Cluster expansion of a lattice gas on the fcc lattice: how to share the energy among clusters

The infinite fcc lattice consists of the integer points (x, y, z) with x + y + z even, with metric R² = x² + y² + z². Each site has an occupation n = 0 or 1, and H = Σ V nᵢnⱼ + Σ W nᵢnⱼnₖ − Σ μ nᵢ, counting each pair once, with couplings labelled by symmetry class. W₁ acts on every image of the equilateral triangle (0,0,0), (1,1,0), (1,0,1) (8 per site). W₂ acts on every image of the right triangle (0,0,0), (2,0,0), (1,1,0) (12 per site).

class | R² | example | pairs per site
1 | 2 | (0,0,0) to (1,1,0) | 6
3 | 6 | (0,0,0) to (2,1,1) | 12

Bound the ground-state energy per site, E₀, for (V₁, V₃, W₁, W₂, μ) = (−6, 6, −1, −1, 17), (6, 2, −1, −1, 51) and (4, −1, 1, 1, 64).

With spatial averages θ = ⟨n⟩, P = ⟨nᵢnⱼ⟩ and T = ⟨nᵢnⱼnₖ⟩, the energy per site is E = 6V₁P₁ + 12V₃P₃ + 8W₁T₁ + 12W₂T₂ − μθ. If a cluster's energy ε averages to E over its symmetry images, then E₀ ≥ min ε. Equal shares divide each coefficient by the number of such terms in the cluster. Optimized shares, from a linear program, move weight between terms that are congruent under the lattice's symmetries. Consistent marginals also allow differences of congruent products that are not in H, which average to zero too. Every bound is checked exactly on all states. The clusters need not be nested, and a site's letter also stands for its value.

sites | cluster | terms in θ, P₁, P₃, T₁, T₂ | states up to symmetry
6 | a (0,0,0), b (2,0,0), c (1,1,0), d (1,0,1), e (0,1,1), f (2,1,1) | 6, 11, 2, 8, 4 | 21
8 | a (0,−1,−1), b (1,0,−1), c (1,−1,0), d (0,0,0), e (2,0,0), f (1,1,0), g (1,0,1), k (2,1,1) | 8, 18, 6, 14, 12 | 46
10 | a (0,0,0), b (1,1,0), c (2,2,0), d (1,0,1), e (0,1,1), f (2,1,1), g (1,2,1), k (2,0,2), l (1,1,2), m (0,2,2) | 10, 24, 12, 20, 12 | 90
13 | a (1,0,−1), b (0,1,−1), c (2,1,−1), d (1,2,−1), e (0,0,0), f (2,0,0), g (1,1,0), k (0,2,0), l (2,2,0), m (1,0,1), o (0,1,1), p (2,1,1), r (1,2,1) | 13, 36, 24, 32, 36 | 288
14 | a (0,0,0), b (2,0,0), c (1,1,0), d (0,2,0), e (2,2,0), f (1,0,1), g (0,1,1), k (2,1,1), l (1,2,1), m (0,0,2), o (2,0,2), p (1,1,2), r (0,2,2), s (2,2,2) | 14, 36, 24, 32, 36 | 554

The 6-site cluster can be checked by hand. The table below lists its states up to symmetry, with their sums of the terms in θ, P₁, P₃, T₁, T₂, and their energies.
For (−6, 6, −1, −1, 17), equal shares for (θ, P₁, P₃, T₁, T₂) are (−17/6, −36/11, 36, −1, −3), which gives ε₁ ≥ −1178/33. Adding −(43/6)(a + b + e + f) + (43/3)(c + d) − (43/44)(ac + ad + bc + bd + ce + cf + de + df) + (14/11)cd + (36/11)(ae + bf) + 2(acd + bcd + cde + cdf) − 2(ace + ade + bcf + bdf), which averages to 0, gives ε₁′ ≥ −20.
For (6, 2, −1, −1, 51), equal shares are (−17/2, 36/11, 12, −1, −3), which gives ε₂ ≥ −282/11. Adding −(a + b + e + f) + 2(c + d) + (65/44)(ac + ad + bc + bd + ce + cf + de + df) − (58/11)cd − (36/11)(ae + bf) + 2(acd + bcd + cde + cdf) − 2(ace + ade + bcf + bdf), which averages to 0, gives ε₂′ ≥ −19.
For (4, −1, 1, 1, 64), equal shares are (−32/3, 24/11, −6, 1, 3), which gives ε₃ ≥ −1660/33. Adding (85/33)(a + b + e + f) − (170/33)(c + d) + (5/11)(acd + bcd + cde + cdf) − (5/11)(ace + ade + bcf + bdf), which averages to 0, gives ε₃′ ≥ −40.

abcdef | sums of its terms | 66ε₁ | 4ε₁′ | 22ε₂ | 4ε₂′ | 33ε₃ | 11ε₃′
000000 | 0, 0, 0, 0, 0 | 0 | 0 | 0 | 0 | 0 | 0
000001 | 1, 0, 0, 0, 0 | −187 | −40 | −187 | −38 | −352 | −89
000011 | 2, 0, 0, 0, 0 | −374 | −80 | −374 | −76 | −704 | −178
000100 | 1, 0, 0, 0, 0 | −187 | 46 | −187 | −26 | −352 | −174
000101 | 2, 1, 0, 0, 0 | −590 | −11 | −302 | −45 | −632 | −239
000111 | 3, 2, 0, 0, 1 | −1191 | −80 | −483 | −76 | −813 | −271
001100 | 2, 1, 0, 0, 0 | −590 | 84 | −302 | −60 | −632 | −324
001101 | 3, 3, 0, 1, 0 | −1275 | 14 | −367 | −56 | −807 | −349
001111 | 4, 5, 0, 2, 2 | −2356 | −80 | −564 | −76 | −784 | −308
010001 | 2, 1, 0, 0, 0 | −590 | −80 | −302 | −76 | −632 | −154
010010 | 2, 0, 1, 0, 0 | 2002 | 64 | −110 | −28 | −902 | −244
010011 | 3, 1, 1, 0, 0 | 1599 | 24 | −225 | −66 | −1182 | −309
010101 | 3, 3, 0, 1, 0 | −1275 | −80 | −367 | −76 | −807 | −274
010110 | 3, 2, 1, 0, 0 | 1383 | 76 | −153 | −16 | −1110 | −370
010111 | 4, 4, 1, 1, 1 | 500 | −5 | −284 | −59 | −1186 | −372
011101 | 4, 6, 0, 4, 0 | −2308 | −80 | −404 | −76 | −844 | −338
011110 | 4, 5, 1, 2, 0 | 416 | 88 | −168 | −4 | −1180 | −440
011111 | 5, 8, 1, 5, 2 | −1013 | −30 | −337 | −48 | −1019 | −363
110011 | 4, 2, 2, 0, 0 | 3572 | 128 | −76 | −56 | −1660 | −440
110111 | 5, 6, 2, 2, 2 | 1993 | 58 | −151 | −54 | −1460 | −440
111111 | 6, 11, 2, 8, 4 | −66 | −4 | −242 | −44 | −1056 | −352

For (−6, 6, −1, −1, 17), take particles only where z ≡ 0, 1 mod 4 (4-site cell, space group P4/nmm). Its moments (θ, P₁, P₃, T₁, T₂) are (1/2, 1/3, 1/6, 1/4, 1/4), so E₀ ≤ −27/2. The table gives a lowest state of each cluster under equal shares, and its lower bounds. Gaps, in brackets, are relative to the ordering energy (a uniformly random configuration’s energy minus this one’s), −2 + 27/2 = 23/2. An entry “same” repeats the bound to its left.

sites | lowest state | equal | optimized | marginals
6 | 001111 | −1178/33 (193%) | −20 (57%) | same
8 | 01111110 | −1493/28 (346%) | −153/10 (16%) | −149/10 (12%)
10 | 0101111010 | −217/5 (260%) | −149/10 (12%) | same
13 | 0000001001111 | −228/13 (35%) | −27/2 | same
14 | 00100111100100 | −177/7 (102%) | −150/11 (1.2%) | −27/2

So E₀ = −27/2. On 6 sites equal shares pick 001111, which, averaged over the cluster's symmetries, gives ⟨c⟩ = 1 but ⟨a⟩ = 1/2, although these are congruent. On 8 sites optimized shares still allow 00000111 (1/5), 00010111 (2/5), 00011111 (1/5), 01111110 (1/10) and 10000001 (1/10), which give ⟨bcef⟩ = 1/10 but ⟨bcde⟩ = 2/15.

For (6, 2, −1, −1, 51), take particles only where y ≡ 0 mod 2 (2-site cell, L1₀ order). Its moments are (1/2, 1/6, 1/6, 0, 1/6), so E₀ ≤ −35/2. Gaps, in brackets, are relative to the ordering energy, −13 + 35/2 = 9/2. Consistent marginals gain nothing over optimized shares on these clusters.

sites | lowest state | equal | optimized
6 | 001111 | −282/11 (181%) | −19 (33%)
8 | 01111110 | −863/28 (296%) | −35/2
10 | 0101111010 | −139/5 (229%) | −35/2
13 | 0110111110110 | −727/39 (25%) | −35/2
14 | 11011000011011 | −204/7 (259%) | −35/2

So E₀ = −35/2. On 6 sites equal shares pick 001111, which gives ⟨ace⟩ = 0 but ⟨acd⟩ = 1/2.

For (4, −1, 1, 1, 64), take vacancies only where 2x + z ≡ 0 mod 4 (4-site cell, D0₂₂ order). Its moments are (3/4, 1/2, 7/12, 1/4, 5/12), so E₀ ≤ −36. Gaps, in brackets, are relative to the ordering energy, −53/2 + 36 = 19/2. Consistent marginals gain nothing over optimized shares on these clusters.

sites | lowest state | equal | optimized
6 | 110011 | −1660/33 (151%) | −40 (42%)
8 | 10111101 | −844/21 (44%) | −36
10 | 1011111101 | −208/5 (59%) | −36
13 | 1111110111111 | −586/13 (96%) | −186/5 (13%)
14 | 11011011011011 | −292/7 (60%) | −36

So E₀ = −36.

The linear programs for the two largest clusters took 0.1 s on 13 sites and 0.2 s on 14 sites.